Temple's inequality for a linear-plus-quadratic potential in three dimensions

(a) A particle in three dimensions has H = −∇² + V with V = r²/20 + r (ħ²/2m = 1). E₀ is its lowest energy. Enclose E₀ from the mean and variance of H in simple states, with a proved bound on the next level.
(b) As in (a), with V = r²/2 + r.

Bounds are rounded outwards (lower ones down, upper ones up), ρ is rounded down, and energy variances are rounded up. Gaps and percentages come from the rounded numbers as printed.

(a) The ground state has no node, so work among radial states. Here ∇²ψ = ψ″ + 2ψ′/r, with weight r².

Let E₁ be the next level in this sector. The Coulomb potential V₀ = −4/r has levels eₙ = −4/(n + 1)². Since
  r(V − V₀ − 25/6) = r³/20 + r² − 25r/6 + 4 = (r − 2)²(r/20 + 1/5) + (r − 107/60)² + 71/3600 ≥ 0
min–max gives E₁ ≥ −1 + 25/6 = 19/6.

If E₁ ≥ ρ, then (H − E₀)(H − ρ) ≥ 0, so a state of mean energy η < ρ and variance σ² gives Temple's bounds η − σ²/(ρ − η) ≤ E₀ ≤ η. Take ρ = 19/6.

For ψ = φ = e^(−3r/4), (H + 9/16)ψ = (r²/20 + r + 3/(2r))φ. Averaging over the normalized φ², ⟨rⁿ⁺¹⟩/⟨rⁿ⟩ = 2(n + 3)/3, so ⟨1/r²⟩ = 9/8, ⟨1/r⟩ = 3/4, ⟨r⟩ = 2, ⟨r²⟩ = 16/3, ⟨r³⟩ = 160/9 and ⟨r⁴⟩ = 640/9. Then
  (ψ, (H + 9/16)ψ) = ⟨r²/20 + r + 3/(2r)⟩ = 4/15 + 2 + 9/8 = 407/120
  ‖(H + 9/16)ψ‖² = ⟨r⁴/400 + r³/10 + r² + 3r/20 + 3 + 9/(4r²)⟩ = 8/45 + 16/9 + 16/3 + 3/10 + 3 + 81/32 = 18893/1440
so η = −9/16 + 407/120 = 679/240 and σ² = 18893/1440 − (407/120)² < 1.62. Thus E₀ ≥ 679/240 − 1.62/(19/6 − 679/240) = −473/240 > −1.971.

For ψ = (1 + 3r/2)φ with φ = e^(−3r/2), (H − 3)ψ = (3r³/40 + 31r²/20 − 55r/8 + 15/4)φ. Averaging over the normalized φ², ⟨rⁿ⁺¹⟩/⟨rⁿ⟩ = (n + 3)/3, so ⟨r⟩ = 1, ⟨r²⟩ = 4/3, ⟨r³⟩ = 20/9, ⟨r⁴⟩ = 40/9, ⟨r⁵⟩ = 280/27 and ⟨r⁶⟩ = 2240/81. Then
  ‖ψ‖² = ⟨9r²/4 + 3r + 1⟩ = 3 + 3 + 1 = 7
  (ψ, (H − 3)ψ) = ⟨9r⁴/80 + 12r³/5 − 701r²/80 − 5r/4 + 15/4⟩ = 1/2 + 16/3 − 701/60 − 5/4 + 15/4 = −67/20
  ‖(H − 3)ψ‖² = ⟨9r⁶/1600 + 93r⁵/400 + 1097r⁴/800 − 83r³/4 + 3769r²/64 − 825r/16 + 225/16⟩ = 7/45 + 217/90 + 1097/180 − 415/9 + 3769/48 − 825/16 + 225/16 = 857/240
so η = 3 + (−67/20)/7 = 353/140 and σ² = (857/240)/7 − (67/140)² = 1033/3675. Thus E₀ ≥ 353/140 − (1033/3675)/(19/6 − 353/140) = 2261/1084 > 2.085.

So 2.085 ≤ E₀ ≤ 2.522, a gap of 18% of the zero-point energy. Numerically (uncertified) E₀ ≈ 2.4757. On the same scale the lower bounds −1.971 and 2.085 miss it by 180% and 16%, and the upper bounds 2.830 and 2.522 by 14% and 1.9%. By Eckart's inequality the last state has a squared overlap of at least (ρ − η)/(ρ − E₀) ≥ (271/420)/(19/6 − 2.085) ≥ 0.59 with the true one.

(b) The isotonic potential V₀ = 49r²/100 − 4/(25r²) has levels eₙ = (7/10)(4n + 13/5). Since
  r²(V − V₀ − 1) = r⁴/100 + r³ − r² + 4/25 = (r − 2/3)²(r²/100 + 76r/75 + 26/75) + 8r/675 + 4/675 ≥ 0
min–max gives E₁ ≥ 231/50 + 1 = 281/50.

Take ρ = 28/5.

For ψ = φ = e^(−r), (H + 1)ψ = (r²/2 + r + 2/r)φ. Averaging over the normalized φ², ⟨rⁿ⁺¹⟩/⟨rⁿ⟩ = (n + 3)/2, so ⟨1/r²⟩ = 2, ⟨1/r⟩ = 1, ⟨r⟩ = 3/2, ⟨r²⟩ = 3, ⟨r³⟩ = 15/2 and ⟨r⁴⟩ = 45/2. Then
  (ψ, (H + 1)ψ) = ⟨r²/2 + r + 2/r⟩ = 3/2 + 3/2 + 2 = 5
  ‖(H + 1)ψ‖² = ⟨r⁴/4 + r³ + r² + 2r + 4 + 4/r²⟩ = 45/8 + 15/2 + 3 + 3 + 4 + 8 = 249/8
so η = −1 + 5 = 4 and σ² = 249/8 − 5² = 49/8. Thus E₀ ≥ 4 − (49/8)/(28/5 − 4) = 11/64 > 0.17.

For ψ = (1 + 3r)φ with φ = e^(−2r), (H − 3)ψ = (3r³/2 + 7r²/2 − 20r + 17 − 2/r)φ. Averaging over the normalized φ², ⟨rⁿ⁺¹⟩/⟨rⁿ⟩ = (n + 3)/4, so ⟨1/r²⟩ = 8, ⟨1/r⟩ = 2, ⟨r⟩ = 3/4, ⟨r²⟩ = 3/4, ⟨r³⟩ = 15/16, ⟨r⁴⟩ = 45/32, ⟨r⁵⟩ = 315/128 and ⟨r⁶⟩ = 315/64. Then
  ‖ψ‖² = ⟨9r² + 6r + 1⟩ = 27/4 + 9/2 + 1 = 49/4
  (ψ, (H − 3)ψ) = ⟨9r⁴/2 + 12r³ − 113r²/2 + 31r + 11 − 2/r⟩ = 405/64 + 45/4 − 339/8 + 93/4 + 11 − 4 = 349/64
  ‖(H − 3)ψ‖² = ⟨9r⁶/4 + 21r⁵/2 − 191r⁴/4 − 89r³ + 513r² − 694r + 369 − 68/r + 4/r²⟩ = 2835/256 + 6615/256 − 8595/128 − 1335/16 + 1539/4 − 1041/2 + 369 − 136 + 32 = 997/64
so η = 3 + (349/64)/(49/4) = 2701/784 and σ² = (997/64)/(49/4) − (349/784)² < 1.08. Thus E₀ ≥ 2701/784 − 1.08/(28/5 − 2701/784) > 2.94.

So 2.94 ≤ E₀ ≤ 3.45, a gap of 15% of the zero-point energy. Numerically (uncertified) E₀ ≈ 3.370. On the same scale the lower bounds 0.17 and 2.94 miss it by 95% and 13%, and the upper bounds 4.00 and 3.45 by 19% and 2.4%. By Eckart's inequality the last state has a squared overlap of at least (ρ − η)/(ρ − E₀) ≥ (8447/3920)/(28/5 − 2.94) ≥ 0.81 with the true one.